Lowest level of a polyomino of 16 squares with free and hard walls

· A B C · ·
· D E F G H
· I J K L ·
M N O P · ·

In the union of these 16 unit squares, a particle has the energy ∫|∇ψ|² + ∮αψ², so that ∂ψ/∂n + αψ = 0 on the boundary. Here α = ∞ (hard, ψ = 0) along the right of P, the bottom of L and the right of H; and α = 0 (free, or Neumann) on every other wall. Bound the lowest eigenvalue λ, in the continuum. How does λ respond to a change of one wall?

Bounds are rounded outwards (lower ones down, upper ones up). Gaps come from the printed bounds.

Along a straight run of squares, the energy per unit probability is at least the lowest level of an interval with the same length and end coefficients.

direction | runs | length | α at the ends | level ≥
along x | ABC | 3 | 0, 0 | 0
along x | DEFGH | 5 | 0, ∞ | 0.0986
along x | IJKL | 4 | 0, 0 | 0
along x | MNOP | 4 | 0, ∞ | 0.1542
along y | ADIN, BEJO, CFKP | 4 | 0, 0 | 0
along y | GL | 2 | 0, ∞ | 0.6168
along y | H, M | 1 | 0, 0 | 0

No square's two runs are cheaper than A's, so slicing gives only λ ≥ 0.

From above, try a piecewise bilinear ψ with these corner values:

 · 17 16 14 14  ·  ·
 · 17 16 14 10  4  0
 · 16 15 11  7  4  0
18 17 14  9  0  0  ·
18 17 14  8  0  ·  ·

Summed over A to P, ∫|∇ψ|² = (6 + 24 + 64 + 12 + 82 + 150 + 144 + 96 + 28 + 136 + 400 + 204 + 6 + 54 + 184 + 436)/6 = 1013/3 and ∫ψ² = (9804 + 8112 + 6112 + 9222 + 7096 + 4044 + 1476 + 192 + 8662 + 5470 + 1834 + 372 + 11028 + 8676 + 4648 + 868)/36 = 21904/9. So λ ≤ 3039/21904 ≤ 0.1388.

Hersch's method gives each shared edge its own number p, and adds p∫ψ² over that edge to the energy on one side and −p∫ψ² on the other, which changes nothing in total. Each square then separates into intervals with these Robin coefficients at their ends (α at walls), and λ is at least the lowest square's level. The table gives each interval's two coefficients and its ground state, with rounded constants and coordinates measured within the square, and adds up the exact levels, each rounded down.

square | x ends: ground state | y ends: ground state | level ≥
A | (0, 0.083): cos(0.284x) | (0.042, 0): cos(0.204(1−y)) | 0.0807 + 0.0414 = 0.1221
B | (−0.083, 0.135): cos(0.200x + 0.39) | (0.084, 0): cos(0.286(1−y)) | 0.0400 + 0.0816 = 0.1216
C | (−0.135, 0): cosh(0.376(1−x)) | (0.289, 0): cos(0.513(1−y)) | −0.1413 + 0.2631 = 0.1218
D | (0, 0.122): cos(0.342x) | (0.049, −0.042): cos(0.0702y − 0.61) | 0.1171 + 0.0049 = 0.1220
E | (−0.122, 0.24): cos(0.292x + 0.40) | (0.132, −0.084): cos(0.191y − 0.61) | 0.0853 + 0.0363 = 0.1216
F | (−0.24, 0.616): cos(0.450x + 0.49) | (0.293, −0.289): sinh(0.284y + 2.1) | 0.2024 − 0.0806 = 0.1218
G | (−0.616, 0.959): sinh(0.472(1−x) + 0.54) | (0.392, 0): cos(0.588(1−y)) | −0.2227 + 0.3457 = 0.1230
H | (−0.959, ∞): sin(0.349(1−x)) | (0, 0): 1 | 0.1219
I | (0, 0.201): cos(0.434x) | (−0.017, −0.049): cosh(0.258y − 0.066) | 0.1882 − 0.0667 = 0.1215
J | (−0.201, 0.481): cos(0.409x + 0.46) | (0.1, −0.132): cosh(0.214y + 0.51) | 0.1675 − 0.0457 = 0.1218
K | (−0.481, 1.028): sin(0.211(1−x) + 0.20) | (0.533, −0.293): sin(0.279y + 0.48) | 0.0444 + 0.0775 = 0.1219
L | (−1.028, 0): cosh(1.22(1−x)) | (∞, −0.392): sin(1.27y) | −1.4958 + 1.6175 = 0.1217
M | (0, 0.127): cos(0.349x) | (0, 0): 1 | 0.1218
N | (−0.127, 0.272): cos(0.325x + 0.37) | (0, 0.017): cos(0.130y) | 0.1053 + 0.0169 = 0.1222
O | (−0.272, 0.731): sin(0.475(1−x) + 0.58) | (0, −0.1): cosh(0.322y) | 0.2251 − 0.1035 = 0.1216
P | (−0.731, ∞): sin(0.875(1−x)) | (0, −0.533): cosh(0.802y) | 0.7649 − 0.6426 = 0.1223

Hence λ ≥ 0.1215, set by I. Subdividing tightens this. Each row below uses the optimal p on its grid for the lower bound, and Rayleigh–Ritz with piecewise biquadratic functions for the upper one. Graded parts grow as 1:3:5:… from both ends.

parts per side | numbers p | functions | lower | upper | gap/upper | time
1 | 22 | 77 | 0.1219 | 0.1313 | 7.2% | 8 ms
2 equal | 108 | 283 | 0.1263 | 0.1305 | 3.2% | 20 ms
4 graded | 472 | 1079 | 0.1286 | 0.1301 | 1.2% | 50 ms
8 graded | 1968 | 4207 | 0.12957 | 0.13001 | 0.34% | 0.3 s
16 graded | 8032 | 16607 | 0.12987 | 0.13000 | 0.10% | 1.2 s

With a single wall changed, the same two methods give these enclosures of λ, for seven of the twelve walls.

wall | α | lower | upper
right of H | ∞ → 0 | 0.1143 | 0.1146
bottom of L | ∞ → 0 | 0.1106 | 0.1125
right of P | ∞ → 0 | 0.0937 | 0.0964
top of GH | 0 → ∞ | 0.1661 | 0.1687
right of L | 0 → ∞ | 0.1367 | 0.1373
bottom of MNOP | 0 → ∞ | 0.2448 | 0.2451
bottom of H | 0 → ∞ | 0.1353 | 0.1359